The saturation field of a spin-½ Heisenberg strip with three sites, one triangle and one square per cell

Each cell n ∈ ℤ has spins aₙ, bₙ and cₙ of length ½ (ħ = 1), and

H = H₀ − h Sᶻ_total, with H₀ = Σₙ [−aₙ·bₙ − bₙ·cₙ + aₙ·cₙ − bₙ·aₙ₊₁ − cₙ·bₙ₊₁].

Bracket h_sat, the least h at which the polarized state is a ground state.

Bounds and percentage ranges are rounded outwards (lower ends down, upper ends up), but values after ≈ are rounded to the nearest. Excesses come from the printed numbers.

The polarized state has ⟨H₀⟩ = −4 × 1/4 + 1/4 = −0.75 per cell. A magnon (one spin lowered by a step) of momentum k costs an eigenvalue of h + T, where the Hermitian matrix T has

T_aa = 0.5, T_bb = 2, T_cc = 0.5, T_ab = −0.5 (1 + e^(−ik)), T_ac = 0.5, T_bc = −0.5 (1 + e^(−ik)).

With u = cos k, det(h + T) = h³ + 3h² − uh + h + 0.5u² − 0.5. This is h²(h + 3) at k = 0 and h(h + 1)(h + 2) at k = π. Over all k, the largest root in h occurs at k ≈ 0.409π. Below it a magnon lowers the energy, so h_sat ≥ h₁ = (−3 + √17)/4 ≈ 0.28078.

For each spin let ν = ½ − Sᶻ and β = S⁺. Then, summing the quadratic form over sites, H = const + β†(h + T)β + V, with

V = Σₙ [−ν(aₙ)ν(bₙ) − ν(bₙ)ν(cₙ) + ν(aₙ)ν(cₙ) − ν(bₙ)ν(aₙ₊₁) − ν(cₙ)ν(bₙ₊₁)].

Magnons attract through ν(aₙ)ν(bₙ), ν(bₙ)ν(cₙ), ν(bₙ)ν(aₙ₊₁) and ν(cₙ)ν(bₙ₊₁), so h₁ might not suffice.

N magnons that change H₀ by E prove h_sat ≥ −E/N. Each row below limits the span from the first magnon to the last, in sites ordered a₁, b₁, c₁, a₂, …, which cramps the larger N.

N | greatest span | states | momentum | mean span | h_sat ≥ | above h₁?
2 | 48 | 144 | π | 4.4 | 0.2891 | yes
3 | 24 | 828 | 0.66π | 10.8 | 0.2829 | yes
4 | 16 | 1680 | 0 | 9.3 | 0.2705 | no
5 | 12 | 1485 | 0 | 9.1 | 0.2256 | no
6 | 12 | 2376 | π | 8.9 | 0.2028 | no

The two magnons favour c₁a₂ (18%), a₁a₂ (12%) and c₁c₂ (12%), with the rest spread over other configurations.

From above, H is the sum of the translates of

K = −(1/2) (a₁·b₁ + a₂·b₂) − b₁·c₁ + a₁·c₁ − b₁·a₂ − c₁·b₂ − h[(1/2) (aᶻ₁ + aᶻ₂ + bᶻ₁ + bᶻ₂) + cᶻ₁],

whose polarized state lies below all its states with 1, 2, 3 and 4 magnons beyond h ≈ 0.9172, 0.463, 0.310 and 0.233 respectively (no larger number needs more than the highest of these), so h_sat ≤ 0.918. Longer runs of sites, and added terms that cancel between translates, give these upper bounds:

best cluster tried of each length | equal shares | best terms added | excess over 0.2891 | time
a₁…b₂ | 0.918 | 0.349 | 21% | 0.06 s
a₁…c₂ | 0.390 | 0.345 | 19% | 0.08 s
a₁…a₃ | 0.481 | 0.324 | 12% | 0.1 s
c₁…a₄ | 0.585 | 0.320 | 11% | 0.2 s
a₁…c₃ | 0.369 | 0.312 | 7.9% | 0.8 s
a₁…a₄ | 0.440 | 0.311 | 7.6% | 6 s

So 0.2891 ≤ h_sat ≤ 0.311, which exceeds h₁ by 2.9 to 10.8%. The lower bound comes from the row with N = 2 and greatest span 48, and the upper from the row a₁…a₄, by separate certificates that are not printed.

With coupling g on aₙ·bₙ + bₙ·cₙ + bₙ·aₙ₊₁ + cₙ·bₙ₊₁, and 2, 3 and 4 magnons kept within spans of only 32, 16 and 10 sites, which can understate or hide their binding:

g | h₁ | reached at | from 2 to 4 magnons | best upper bound on a₁…c₃
−0.25 | (9 + √1649)/64 ≈ 0.7751 | k ≈ 0.492π | 0.7758 (N = 2) | 0.7777
−0.5 | (−3 + 3√17)/16 ≈ 0.5856 | k ≈ 0.473π | 0.5904 (N = 2) | 0.5983
−1.5 | (−19 + √409)/16 ≈ 0.0765 | k ≈ 0.304π | no clear gain | 0.0898